Frustrating spins 1/2 on a 12-site fragment of the face-centred cubic lattice

All 12 sites have spin s = 1/2. H = Σ J Sᵢ·Sⱼ over 24 bonds:
J = 1 on 1–4, 1–5, 2–4, 2–8, 3–5, 3–8, 4–6, 4–9, 5–7, 5–10, 8–11, 8–12
J = x on 1–2, 1–3, 2–3, 4–5, 4–8, 5–8, 6–7, 6–9, 7–10, 9–11, 10–12, 11–12
As x rises from 0, bound the first point x* at which the ground state's total spin changes.

Bounds are rounded outwards (lower ones down, upper ones up), and the intercepts and slopes of the states' lines are rounded up. Percentages come from the printed bounds.

Write H = A + xB. For x ≤ 0, Lieb–Mattis applies to the sublattices {1,2,3,6,7,9,10,11,12} and {4,5,8}, of spins 9×1/2 = 9/2 and 3×1/2 = 3/2, so S = 3. Let E be the lowest energy with S = 3, and F that of the other 6 sectors. Certified diagonalization (<0.1 s) gives, at x = 0:
S | multiplets | energy ≥ | slope ⟨B⟩ ≤
0 | 132 | −3.816 | −0.147
1 | 297 | −3.925 | 0.640
2 | 275 | −4.174 | 1.493
3 | 154 | −4.404 | 2.457
4 | 54 | −2.288 | 2.732
5 | 11 | 0.219 | 3.001
6 | 1 | 2.999 | 3.001

Split B into solvable pieces, with S(…) summing spins:
  0.5 S(1,2,3)² ≥ 0.5×(1/2)×(3/2) = 0.375
  0.5 S(4,5,8)² ≥ 0.5×(1/2)×(3/2) = 0.375
  0.5 S₆·S(7,9) ≥ −0.5×(1/2)×(1 + 1) = −0.5; likewise S₇·S(6,10), S₉·S(6,11), S₁₀·S(7,12), S₁₁·S(9,12) and S₁₂·S(10,11)
Pairs in several pieces get their full J: 2×0.5 = 1 on 6–7, 6–9 (and pairs equivalent by symmetry). Subtract the squares' s(s+1) terms, 3×0.75 = 2.25. So B ≥ 0.375 + 0.375 − 6×0.5 − 2.25 = −4.5. By Weyl, F ≥ −4.174 − 4.5x while E's state at x = 0 gives E ≤ −4.403 + 2.457x, so x* ≥ 0.229/6.957 ≥ 0.0329.

E and F are concave, so they lie above their chords and below their states' lines ⟨A⟩ + x⟨B⟩. The spin holds while one of E's lines is under F's chords, and has changed once one of F's lines is under E's chords. A coarse scan first finds the spin changed at x = 0.5, so start there.
x = 0.5: E ≥ −3.311 with line −4.223 + 1.827x, and F ≥ −4.508 (S = 0) with line −3.208 − 2.598x.
  −4.403 + 2.457x minus F's chord is −0.229 at 0 and 1.3335 at 0.5, so x* ≥ 0.5×0.229/1.5625 ≥ 0.073.
  −3.208 − 2.598x minus E's chord is 1.196 at 0 and −1.196 at 0.5, so x* ≤ 0.5×1.196/2.392 ≤ 0.25.
x = 0.2: E ≥ −3.931 with line −4.383 + 2.269x, and F ≥ −3.931 (S = 0) with line −3.713 − 1.087x.
  −4.383 + 2.269x minus F's chord is −0.209 at 0 and 0.0018 at 0.2, so x* ≥ 0.2×0.209/0.2108 ≥ 0.1982.
  −3.713 − 1.087x minus E's chord is 0.0006 at 0.2 and −0.9455 at 0.5, so x* ≤ 0.2 + 0.3×0.0006/0.9461 ≤ 0.2002.
x = 0.199: E ≥ −3.9325 with line −4.3841 + 2.27x, and F ≥ −3.9295 (S = 0) with line −3.7143 − 1.081x.
  [0, 0.199] is safe: at worst, at 0.199, −3.932 < −3.930.
  −4.3841 + 2.27x minus F's chord is −0.00287 at 0.199 and 0.0009 at 0.2, so x* ≥ 0.199 + 0.001×0.00287/0.00377 ≥ 0.1997.

So 0.1997 ≤ x* ≤ 0.2002. The width is 0.25% of the lower end, and Weyl's bound reached 16% of that end. To first order in x, S = 0 would cross at (−3.816 + 4.404)/(2.457 + 0.147) ≈ 0.226. Classical spins start to cant near 0.169. Further diagonalization finds a ground state with S = 0 at x = 0.201, 0.5, 1, 1.5, 2, 3, 5 and 10.